Building the Kantorovich potential of four electrons on 7 sites of a Lieb lattice

A finite lattice model has four electrons, at most one per site. The sites are A (2,0), B (0,1), C (1,1), D (2,1), E (0,2), F (0,3), G (0,4):

      A
  B C D
  E
  F
  G

The Coulomb pair energy 100/r is rounded to w = 100, 71, 50, 45, 35, 33, 32, 28, 22 at squared distances r² = 1, 2, 4, 5, 8, 9, 10, 13, 20. The mean occupations are ρ = A 0.9, B 0.4, C 0.6, D 0.9, E 0.4, F 0.4, G 0.4. A plan is a mixture of configurations (lists of occupied sites) with these means, and V is the least mean repulsion of any plan. No quantum state with these occupations has less.

The pair energies are
   B   C   D   E   F   G
A 45  71 100  35  28  22
B    100  50 100  50  33
C        100  71  45  32
D             45  35  28
E                100  50
F                    100

Given any potential u on the sites, call a configuration's repulsion minus its sum of u its net energy. If c is the lowest of the 35 net energies, averaging gives V ≥ c + Σ u_i ρ_i. Start from the Hartree potential Σ_{j≠i} w_ij ρ_j, rounded: u = A 185, B 219, C 253, D 213, E 215, F 184, G 137. The lowest is ACEG, with c = 281 − 185 − 253 − 215 − 137 = −509, so V ≥ −509 + 812 = 303.

If every lowest configuration has at most k electrons in a set S, but ρ(S) > k, raising u on S by δ gains δ(ρ(S) − k), until a fuller configuration ties. Each step scans many sets for an S with a large gain. It lists the configurations that are lowest, then one that ties with them soonest and its present net energy.
1. S = ACD has ρ = 2.4 but gets 2 from ACEG. ACDF has 3 there, at 379 − 185 − 253 − 213 − 184 = −456, so δ = 53. Now u = (238, 219, 306, 266, 215, 184, 137), c = −615, V ≥ 324.2.
2. S = BDG has ρ = 1.7 but gets 1 from ACDF, ACEG. BCDG has 3 there, at 343 − 219 − 306 − 266 − 137 = −585, so δ = 30/2 = 15. Now u = (238, 234, 306, 281, 215, 184, 152), c = −630, V ≥ 334.7.
3. S = ADE has ρ = 2.2 but gets at most 2 from ACDF, ACEG, BCDG. ACDE has 3 there, at 422 − 238 − 306 − 281 − 215 = −618, so δ = 12. Now u = (250, 234, 306, 293, 227, 184, 152), c = −654, V ≥ 337.1.
4. S = BDG has ρ = 1.7 but gets 1 from ACDE, ACDF, ACEG. ABDF has 2 there, at 308 − 250 − 234 − 293 − 184 = −653, so δ = 1. Now u = (250, 235, 306, 294, 227, 184, 153), c = −655, V ≥ 337.8.
5. S = DG has ρ = 1.3 but gets 1 from ABDF, ACDE, ACDF, ACEG. ABDG has 2 there, at 278 − 250 − 235 − 294 − 153 = −654, so δ = 1. Now u = (250, 235, 306, 295, 227, 184, 154), c = −656, V ≥ 338.1.

The lowest configurations can now be mixed into ρ, and such a plan attains the bound:
probability | configuration | repulsion | sum of u
0.2 | ABDF | 45 + 100 + 28 + 50 + 50 + 35 = 308 | 964
0.2 | ABDG | 45 + 100 + 22 + 50 + 33 + 28 = 278 | 934
0.2 | ACDE | 71 + 100 + 35 + 100 + 71 + 45 = 422 | 1078
0.2 | ACDF | 71 + 100 + 28 + 100 + 45 + 35 = 379 | 1035
0.1 | ACEG | 71 + 35 + 22 + 71 + 32 + 50 = 281 | 937
0.1 | CDEG | 100 + 71 + 32 + 45 + 28 + 50 = 326 | 982
Hence V = 0.2·308 + 0.2·278 + 0.2·422 + 0.2·379 + 0.1·281 + 0.1·326 = 338.1, which is 67.72 below the mean field, Σ_{i<j} w_ij ρ_i ρ_j = 405.82. Relative to that 67.72, the gap was 52% initially, 21% after step 1, 1.5% after step 3 and 0.44% after step 4.

An error in the potential leaves the bound valid, at this price:
change | a lowest configuration | change in c | change in Σ u_i ρ_i | loss
u_A + 5 | ABDF | −5 | 4.5 | 0.5
u_A − 5 | CDEG | 0 | −4.5 | 4.5
u_D + 5 | ABDF | −5 | 4.5 | 0.5
u_D − 5 | ACEG | 0 | −4.5 | 4.5
u_C + 5 | ACDE | −5 | 3 | 2
u_C − 5 | ABDF | 0 | −3 | 3
u_B + 5 | ABDF | −5 | 2 | 3
u_B − 5 | ACDE | 0 | −2 | 2